Closed-walk bounds for the Kitaev model on the square-octagon lattice, K = (2, 1)

Spins 1/2, with their three Pauli matrices Γ, sit on the infinite square-octagon lattice (4.8²). Its 2D cell has four sites (A1 to A4), and A4(0,−1) is A4 shifted by (0,−1) cells. Each cell's six bonds form two symmetry classes:
class 1, K₁ = 2: A1–A2, A1–A3, A2–A4, A3–A4 (making squares)
class 2, K₂ = 1: A1–A4(0,−1), A2–A3(1,0) (making dimers)
A site uses a different Γ for each of its bonds in H = Σ K ΓᵢΓⱼ. Bound the ground-state energy per site, e, without assuming a flux sector.

Bounds are rounded outwards (lower ones down, upper ones up), and any percentage after “over” down. Gaps come from the printed bounds.

Kitaev's mapping turns H into free Majorana fermions with conserved bond signs uᵢⱼ = −uⱼᵢ = ±1. For the best signs, e = −⟨|ε|⟩/2, averaged over the eigenvalues ε of Mᵢⱼ = iKuᵢⱼ. Row sums show |ε| ≤ 5. The moments μₙ = ⟨εⁿ⟩ count closed walks, and odd loops cancel against their reverses. Let w₁, w₂ be the mean product of iu around these loops, from −1 (π flux) to 1:
w₁: A1–A2–A4–A3, one square a cell
w₂: A1–A2–A3(1,0)–A1(1,0)–A4(1,−1)–A3(1,−1)–A2(0,−1)–A4(0,−1), one octagon a cell
With ΣK² = 9 at A1,
  μ₂ = 9
  μ₄ = 129 + 32w₁
  μ₆ = 2121 + 960w₁
  μ₈ = 37889 + 23168w₁ + 64w₂

Cauchy–Schwarz gives e ≥ −√μ₂/2 ≥ −1.5000. An even polynomial that touches t = |ε| from above at 2 and 4 uses more:
  2816 + 1200t² − 48t⁴ + t⁶ − 3456t = (t − 2)²(t − 4)²(44 + 12t + t²) ≥ 0.
Averaging gives 3456⟨|ε|⟩ ≤ 9545 − 576w₁, which is at most 10121, at w₁ = −1. So e ≥ −10121/6912 > −1.4643.

For a trial sector, take u = 1 along each bond as listed, but −1 on A1–A2, repeated in every cell. Then w₁ = −1 and w₂ = −1, and this sector has μ₄ = 97 and μ₆ = 1161. Hölder's inequality gives e ≤ −√(μ₂³/μ₄)/2 ≤ −1.3707, and polynomials under |ε| of degree 8, 12, 16, 20 and 60 give −1.4544, −1.4589, −1.4595, −1.4595 and −1.4595. An uncertified band sum is −1.4596.

Any even polynomial above |ε| on [0, 5] bounds e from below once every loop is given its worst flux. A linear program picks one of each degree, and Sturm's theorem checks it. An entry keeps the bound of an earlier polynomial, of the same or a lower degree, where that is higher. The last two columns describe the uncertified optimum, and like the gap they use the loop relations.
degree | loop types | e ≥ | with loop relations | relative gap to −1.4595 | touches at t | w₁, w₂
2 | 0 | −1.5000 | −1.5000 | 2.8% | 3.0 | –
4 | 1 | −1.4781 | −1.4781 | 1.3% | 2.8, 5.0 | −1
6 | 1 | −1.4605 | −1.4605 | 0.069% | 2.2, 3.6 | −1
8 | 2 | −1.4601 | −1.4601 | 0.041% | 2.2, 3.6, 5.0 | −1, −1
10 | 4 | −1.4598 | −1.4597 | 0.014% | 2.1, 3.0, 3.7 | −1, −1
12 | 6 | −1.4597 | −1.4597 | 0.014% | 2.1, 2.9, 3.7, 5.0 | −1, −1
14 | 11 | −1.4597 | −1.4596 | 0.0069% | 2.0, 2.5, 3.4, 3.5, 3.7 | −1, −1
16 | 22 | −1.4597 | −1.4596 | 0.0069% | 2.0, 2.4, 2.5, 3.4, 3.7, 5.0 | −1, −1
18 | 45 | −1.4597 | −1.4596 | 0.0069% | 2.0, 2.3, 3.0, 3.5, 3.8 | −1, −1
20 | 95 | −1.4597 | −1.4596 | 0.0069% | 1.9, 2.0, 2.3, 2.9, 3.5, 3.7, 3.8 | −1, −1
The 7778 loop relations at degree 20 are among the linear inequalities that follow when two loops' signs fix that of a third.

The best lower bound is the table's entry for degree 14 with loop relations, from a separate polynomial that isn't printed. So −1.4596 ≤ e ≤ −1.4595. At degree 20 with the loop relations, w₁ ≥ −0.99 would force e ≥ −1.4585, so over 99% of those squares have π flux; and w₂ ≥ −0.75 would force e ≥ −1.4594, so over 87% of those octagons have π flux.